The scattering parameter of the finite-range potential 1 − √r in two dimensions, |m| = 1, bounded by its Born series

In the continuum in two dimensions, H = −∇² + g v(r) (ħ = 1, mass ½), with v(r) = 1 − √r for r < 1 and v = 0 beyond. At zero energy and |m| = 1 the radial function R approaches r − a/r. How tightly do N Born terms confine a at g = −30 and g = 200, and what changes with |m| = 2?

Bounds are rounded outwards (lower ones down, upper ones up), as is the limit on the eigenvalues x, but coefficients in formulas go to the nearest. Percentages, except shares of μ, come from the printed numbers.

Expand R/r = Σ(−g)ⁿfₙ from the free solution f₀ = 1. Later orders are bounded and solve −fₙ₊₁″ − 3fₙ₊₁′/r = v fₙ with fₙ₊₁′(1) = −2fₙ₊₁(1). Then a = m₀g − m₁g² + m₂g³ − …, with mₙ = fₙ₊₁(1).

v f₀ = 1 − √r
f₁ = 1/20 − r²/8 + 4r^(5/2)/45
m₀ = 1/72 ≈ 0.01388889
v f₁ = 1/20 − √r/20 − r²/8 + 77r^(5/2)/360 − 4r³/45
f₂ = 227/129600 − r²/160 + r^(5/2)/225 + r⁴/192 − 77r^(9/2)/10530 + 4r⁵/1575
m₁ = 5/13104 ≈ 0.0003815629
m₂ ≈ 0.00001136030, m₃ ≈ 3.437608×10⁻⁷, m₄ ≈ 1.044139×10⁻⁸, m₅ ≈ 3.174396×10⁻¹⁰, m₆ ≈ 9.653035×10⁻¹²

These are moments of a positive measure μ on the eigenvalues x of the Birman–Schwinger kernel K = √v (−∇²)⁻¹ √v, and a = ∫ g dμ/(1 + gx). Here Tr K = 1/20 = 0.05 and Tr K² = 13/12960 ≈ 0.0010031, which exceeds each x², so 0 < x < 1/31. For g > −31, Jensen's inequality for dμ shows that (g/72)/(1 + 5g/182) is below a for repulsion and above it for attraction. For x dμ it gives a ≤ g/72 − (5g²/13104)/(1 + 49853g/1674432). For (1 − 31x)dμ, whose mean is (m₁ − 31m₂)/(m₀ − 31m₁) ≈ 0.0142656, it gives a ≥ 0.00369410g/(1 + 0.0142656g) + 0.0101948g/(1 + g/31). With m₀m₂ − m₁² ≈ 1.2192×10⁻⁸, m₀m₃ − m₁m₂ ≈ 4.3979×10⁻¹⁰ and m₁m₃ − m₂² ≈ 2.1099×10⁻¹², the two-point Gauss rule sharpens the first formula to (g/72 + 0.000119443g²)/(1 + 0.0360724g + 0.000173059g²). Decimals are shown rounded, while these formulas, the Born sums and the bounds use unrounded ones. The tables use such rules for N moments, fixing nodes at the ends of the range as needed (Radau, Lobatto), and gaps are relative to a as found by direct integration.

At g = −30 the sector has no bound state, since 30 < 31:
N | Born sum | lower | upper | gap
1 | −0.4167 | −12.92 | −0.41 | 295%
2 | −0.7601 | −11.07 | −2.36 | 205%
3 | −1.067 | −9.68 | −3.63 | 143%
4 | −1.345 | −8.25 | −4.201 | 96%
5 | −1.599 | −5.04 | −4.2355 | 19%
6 | −1.830 | −4.321 | −4.238621 | 1.9%
7 | −2.041 | −4.2412 | −4.2387037 | 0.059%
Direct integration (uncertified) gives −4.2387076, so the four-term sum misses by 68% and the Gauss rule by 0.89%.

At g = 200 the series diverges, its radius being below m₀/m₁ ≈ 36.40:
N | Born sum | lower | upper | gap
1 | 2.778 | 0.372 | 2.78 | 476%
2 | −12.48 | 0.427 | 0.730 | 60%
3 | 78.40 | 0.465 | 0.584 | 24%
4 | −471.6 | 0.4991 | 0.554 | 11%
5 | 2870 | 0.5005 | 0.5081 | 1.5%
6 | −17450 | 0.50520 | 0.5075 | 0.46%
7 | 106100 | 0.50524 | 0.505487 | 0.049%
Direct integration (uncertified) gives 0.505434, so the upper bound has 88% of the slack at N = 4. The hard sphere's a ≤ 1 beats the upper bound up to N = 1.

With |m| = 2, R approaches r² − a/r², R/r² = Σ(−g)ⁿfₙ, f₀ = 1 and −fₙ₊₁″ − 5fₙ₊₁′/r = v fₙ with fₙ₊₁′(1) = −4fₙ₊₁(1):
v f₀ = 1 − √r
f₁ = 1/40 − r²/12 + 4r^(5/2)/65
m₀ = 1/312 ≈ 0.003205128
v f₁ = 1/40 − √r/40 − r²/12 + 113r^(5/2)/780 − 4r³/65
f₂ = 109/280800 − r²/480 + r^(5/2)/650 + r⁴/384 − 113r^(9/2)/29835 + 4r⁵/2925
m₁ = 7/254592 ≈ 0.00002749497
m₂ = 3527/12560296320, m₃ ≈ 3.019167×10⁻⁹
Now Tr K = 1/40 = 0.025 and Tr K² = 17/112320 ≈ 0.00015135, so 0 < x < 1/81. For g > −81, 0.00161224g/(1 + 19886g/4094805) + 0.00159289g/(1 + g/81) ≤ a ≤ g/312 − (7g²/254592)/(1 + 3527g/345345). At g = −30 that is −0.13252 ≤ a ≤ −0.13183, around the integrated −0.132126, a gap of 0.52% instead of 143%. The Gauss rule (g/312 + 0.0000160298g²)/(1 + 0.0135797g + 0.0000288815g²) gives a ≤ −0.132115. Numerically, the largest x is 1/90.40 instead of 1/32.88, and its share of μ 68% instead of 88%.